Freezing one spin at a time: a lower bound for a C₁₄H₁₄ dianion with one hexagon in the Hubbard model

The neutral parent is C₁₄H₁₄, with the SMILES C=CC=C(C(=C)C=C)c1ccccc1. Its 14 carbons, numbered in that order, have one π orbital each, and the 14 bonds are 1–2–3–4–5–6, 7–8, 9–10–11–12–13–14, 4–9, 5–7 and 9–14. The Hamiltonian is H = −Σ tᵢⱼhᵢⱼ + U Σ nᵢ↑nᵢ↓, where hᵢⱼ = Σσ (c†ᵢσ cⱼσ + h.c.) hops along a bond. The hopping tᵢⱼ is 1.1 on 1–2, 3–4, 5–6 and 7–8, 0.9 on 2–3, 4–5, 4–9 and 5–7, and 1 on the other bonds, with U = 2.

We bound E₀, the lowest energy of this finite lattice model with 16 π electrons, from below using only 14×14 matrices.

Bounds are rounded outwards (lower ones down, upper ones up), unless marked “about”. Gaps and percentages come from the printed numbers.

The Hückel levels are ±2.241, ±1.869, ±1.516, ±1.172, ±1, ±0.812 and ±0.485, so 16 free electrons close a shell below a gap of 0.327. Minimizing the one-body part and the interaction separately gives about −13.22. From above, the best determinant found, which breaks spin symmetry with |n↑ − n↓| up to 0.42, gives −8.007 and a matrix-product state of bond dimension 200 gives E₀ ≤ −8.886, a correlation energy of 0.879.

Every multiplet has a state with eight electrons of each spin. Write H = H↑ + H↓, where H↑ has the up spins' one-body terms and half of the interaction. The down electrons don't move in H↑ (a Falicov–Kimball model), so its minimum is found by freezing them on eight atoms, raising those by 1, and filling the lowest eight levels. H↓ has the same minimum. There are 3,003 patterns, in 1,839 symmetry classes, and all were bounded in interval arithmetic in 0.2 s. These are the lowest eight and the highest two. A bond is cut if just one of its ends holds a frozen electron.

frozen on | equivalent patterns | bonds cut | moving electrons there | energy ≥
{2, 5, 7, 8, 9, 11, 12, 13} | 1 | 9 | 3.39 | −4.8378
{2, 5, 7, 8, 9, 10, 11, 13} | 2 | 9 | 3.40 | −4.8353
{2, 5, 8, 9, 10, 11, 12, 13} | 2 | 9 | 3.40 | −4.8178
{2, 5, 8, 9, 10, 11, 13, 14} | 1 | 9 | 3.41 | −4.8123
{2, 5, 7, 9, 10, 11, 12, 13} | 2 | 8 | 3.45 | −4.8021
{2, 5, 7, 9, 10, 11, 13, 14} | 1 | 8 | 3.46 | −4.7970
{2, 4, 5, 7, 8, 9, 11, 13} | 1 | 10 | 3.40 | −4.7964
{2, 4, 5, 7, 9, 10, 11, 13} | 2 | 9 | 3.40 | −4.7953
{1, 3, 4, 6, 8, 9, 10, 11} | 2 | 7 | 3.75 | −4.1936
{1, 2, 3, 4, 5, 6, 7, 8} | 1 | 1 | not unique | −4.1453

With {2, 5, 7, 8, 9, 11, 12, 13} frozen, the filled levels are −1.843, −1.330, −0.964, −0.618, −0.553, −0.116, −0.074 and 0.660, and the next is 1.556. Before rounding, the filled levels add up to the table's first energy, so E₀ ≥ 2×(−4.8378) = −9.6756. That closes 82% of the distance from −13.22 to the upper bound and leaves 90% of the correlation energy.

Nothing yet makes the frozen and the moving electrons share one density, as the two spins do at Sᶻ = 0 in any multiplet. Adding Σ wᵢ(nᵢ↑ − nᵢ↓) to H↑ and subtracting it from H↓ leaves H unchanged, and keeps the halves mirror images. A moving electron now pays wᵢ and a frozen one −wᵢ. The table gives mean densities per spin and atom for the pattern above, each rounded on its own, and tuned values of w, with w₁ = 0.

equivalent atoms | frozen | moving | trial state | w
1 | 0 | 0.81 | 0.64 | 0
2 | 1 | 0.37 | 0.57 | −0.09
3 | 0 | 0.81 | 0.67 | −0.02
4 | 0 | 0.76 | 0.61 | −0.07
5 | 1 | 0.38 | 0.57 | −0.1
6 | 0 | 0.81 | 0.62 | 0.03
7 | 1 | 0.51 | 0.52 | −0.1
8 | 1 | 0.45 | 0.54 | −0.06
9 | 1 | 0.38 | 0.56 | −0.1
10, 14 | 0 | 0.71 | 0.55 | −0.07
11, 13 | 1 | 0.38 | 0.53 | −0.09
12 | 1 | 0.53 | 0.57 | −0.07

lowest patterns now | bonds cut | filled levels' sum ≥ | Σw over the pattern | energy ≥
{3, 5, 6, 8, 9, 10, 12, 14} | 10 | −5.1003 | −0.46 | −4.6403
{1, 2, 4, 6, 7, 8, 10, 13} | 10 | −5.0858 | −0.45 | −4.6358
{3, 5, 6, 8, 9, 11, 12, 13} | 10 | −5.1358 | −0.5 | −4.6358
{1, 3, 4, 5, 9, 10, 12, 14} | 8 | −5.1356 | −0.5 | −4.6356
{1, 3, 4, 5, 10, 11, 12, 14} | 9 | −5.1242 | −0.49 | −4.6342
{3, 5, 6, 8, 9, 10, 11, 13} | 10 | −5.1340 | −0.5 | −4.6340

So E₀ ≥ 2×(−4.6403) = −9.2806, and the gap shrinks by 50%, to 45% of the correlation energy. For other U and electron numbers N the same steps give:

U | N | a lowest pattern at w = 0 | bonds cut | E₀ ≥ | with tuned w | E₀ ≤ (determinant)
−4 | 16 | {1, 3, 4, 6, 7, 10, 12, 14} | 13 | −40.963 | −40.700 | −38.137
0.5 | 16 | {2, 5, 7, 8, 9, 10, 11, 13} | 9 | −15.181 | −14.998 | −14.901
4 | 16 | {2, 5, 7, 8, 9, 11, 12, 13} | 9 | −3.484 | −3.070 | −0.143
8 | 16 | {2, 4, 7, 9, 10, 11, 12, 14} | 8 | 6.649 | 7.102 | 10.526
16 | 16 | {4, 5, 6, 7, 9, 10, 12, 14} | 6 | 24.011 | 24.432 | 27.605
2 | 14 | {1, 3, 5, 8, 9, 11, 13} | 14 | −12.739 | −12.739 | −11.196
2 | 18 | {2, 3, 5, 9, 10, 11, 12, 13, 14} | 6 | −5.808 | −5.282 | −4.046